Closed-form bounds for a C₂₂H₁₆ non-Kekulé diradical with four hexagons in the Hubbard model

The molecule is C₂₂H₁₆, with the SMILES [CH2]c1cccc2c1ccc1cccc([CH]c3ccccc3)c12. Its 22 carbons, numbered in that order, have one π orbital each, and the 25 bonds are 1–2–…–21, 2–7, 6–22, 10–22, 14–22 and 16–21. The Hamiltonian is H = −t Σ hᵢⱼ + U Σ nᵢ↑nᵢ↓, where hᵢⱼ = Σσ (c†ᵢσ cⱼσ + h.c.) hops along a bond. Here t = 1 and U = 2.4, so energies are in units of t.

We bracket E₀, the lowest energy of this finite lattice model with 22 π electrons, from the bond graph and its spectrum. Working figures are rounded, while bounds come from interval arithmetic.

Bounds are rounded outwards (lower ones down, upper ones up), and working figures to the nearest. Gaps and percentages come from the printed bounds, and a percentage after “at least” is rounded down.

The graph is bipartite, with the 12 atoms 1, 3, 5, 7, 9, 11, 13, 15, 17, 19, 21 and 22 on one sublattice and 10 on the other, so by Lieb's theorem the ground state has spin 1. Its adjacency matrix A has two zero eigenvalues, and the others are ±x, where y = x² solves y¹⁰ − 25y⁹ + 265y⁸ − … + 602 = 0. So x = 2.49484, 2.17297, 2.01170, 1.61140, 1.41421, 1.35665, 1.11673, 1, 0.88017 and 0.74035. Dropping the repulsion gives E₀ ≥ −2Σx ≥ −29.599.

At half filling the repulsion equals 1.2Σ(nᵢ − 1)². Give each atom all of its repulsion and half of each hop. Its d neighbours act as one orbital with hopping √d/2, so that star's lowest energy is 0.6 − √(0.36 + d). With one of degree 1, 14 of degree 2 and seven of degree 3, E₀ ≥ −0.5662 − 14×0.9363 − 7×1.2331 = −22.3061.

Langer and Mattis's bound splits H − 13.2 by spin, into two copies of Tσ + 0.6Σsᵢ(nᵢσ − ½), where Tσ is one spin's hopping and sᵢ = 2nᵢ,−σ − 1 = ±1 is conserved. With s the diagonal matrix of those signs, each is at least −½tr√(A² + 0.36 − 0.6(As + sA)). Changing sign on one sublattice reverses only the last term, so by concavity it can be dropped:
E₀ ≥ 13.2 − tr√(A² + 0.36) ≈ 13.2 − 2(2.5660 + 2.2543 + 2.0993 + 1.7195 + 1.5362 + 1.4834 + 1.2677 + 1.1662 + 1.0652 + 0.9530) − 2×0.6 = −20.2216, and the certified bound is E₀ ≥ −20.222.

Counting closed walks avoids the eigenvalues. From tr A² = 50, Jensen's inequality gives E₀ ≥ 13.2 − 22√(25/11 + 0.36) ≥ −22.497. The graph has 25 bonds, 35 two-bond paths, 49 three-bond paths, seven three-armed stars and four 6-cycles, so tr A⁴ = 2×25 + 4×35 = 190 and tr A⁶ = 2×25 + 12×35 + 6×49 + 12×7 + 12×4 = 896. The Gauss rule with these moments of y = x² has nodes at the roots of 140y² − 851y + 725, 1.02467 and 5.05390, with weights 15.18548 and 6.81452. It can only overestimate √(y + 0.36), whose fourth derivative is negative, so E₀ ≥ −20.525, which recovers 87% of the 2.275 that Jensen lost.

For upper bounds, let the two spins fill the negative levels of −A with opposite staggered potentials ±Δ. At Δ = 0.5, with ω = √(x² + Δ²), each eigenvalue ±x contributes −x²/ω to the hopping energy and Δ/ω to the total staggered moment.

x | eigenvalues | ω | x²/ω | Δ/ω
2.49484 | 2 | 2.544 | 2.447 | 0.197
2.17297 | 2 | 2.230 | 2.117 | 0.224
2.01170 | 2 | 2.073 | 1.952 | 0.241
1.61140 | 2 | 1.687 | 1.539 | 0.296
1.41421 | 2 | 1.500 | 1.333 | 0.333
1.35665 | 2 | 1.446 | 1.273 | 0.346
1.11673 | 2 | 1.224 | 1.019 | 0.408
1.00000 | 2 | 1.118 | 0.894 | 0.447
0.88017 | 2 | 1.012 | 0.766 | 0.494
0.74035 | 2 | 0.893 | 0.614 | 0.560
0.00000 | 2 | 0.500 | 0.000 | 1.000

The hopping energy is −27.908, and the moment per atom is m = 0.4133. Each atom's double occupancy is (1 − mᵢ²)/4, and uneven moments only lower the total, so this spin-density wave's repulsion is at most 13.2(1 − m²) ≈ 10.945, and E₀ ≤ −16.963. A self-consistent unrestricted determinant reaches −17.076, with |n↑ − n↓| = 0.75 (1), 0.58 (15), 0.44 (3), 0.43 (5), 0.42 (11, 13), 0.39 (9), 0.37 (8, 17, 21), 0.36 (4), 0.35 (12, 19), 0.33 (2), 0.31 (18, 20, 22), 0.30 (7, 14), 0.28 (6), 0.27 (16) and 0.26 (10) on the atoms in brackets.

A product of singlets puts the six-electron ground state on the hexagons {2, 3, 4, 5, 6, 7}, {10, 11, 12, 13, 14, 22} and {16, 17, 18, 19, 20, 21} (at most −4.9928 each) and the two-electron one on 8–9 (1.2 − √5.44 = −1.1324), and leaves one electron on each of atoms 1 and 15. The other six bonds average to zero, so E₀ ≤ −16.110.

With the unrestricted determinant, −20.222 ≤ E₀ ≤ −17.076, a gap of 18% of that state's binding energy from separate atoms. A matrix-product state of bond dimension 200 reaches −18.774, so at least 53% of that gap is on the upper side. Redoing the closed-form constructions at other U gives:

U | E₀ ≥ | ≤ spin-density wave | ≤ product of singlets | gap to the best of these
0.5 | −27.220 | −26.872 | −23.591 | 1.3%
1 | −25.080 | −24.166 | −21.364 | 3.8%
2 | −21.455 | −18.897 | −17.464 | 14%
4 | −16.260 | −11.487 | −11.834 | 37%
8 | −10.534 | −6.107 | −6.616 | 59%
16 | −5.925 | −3.106 | −3.427 | 73%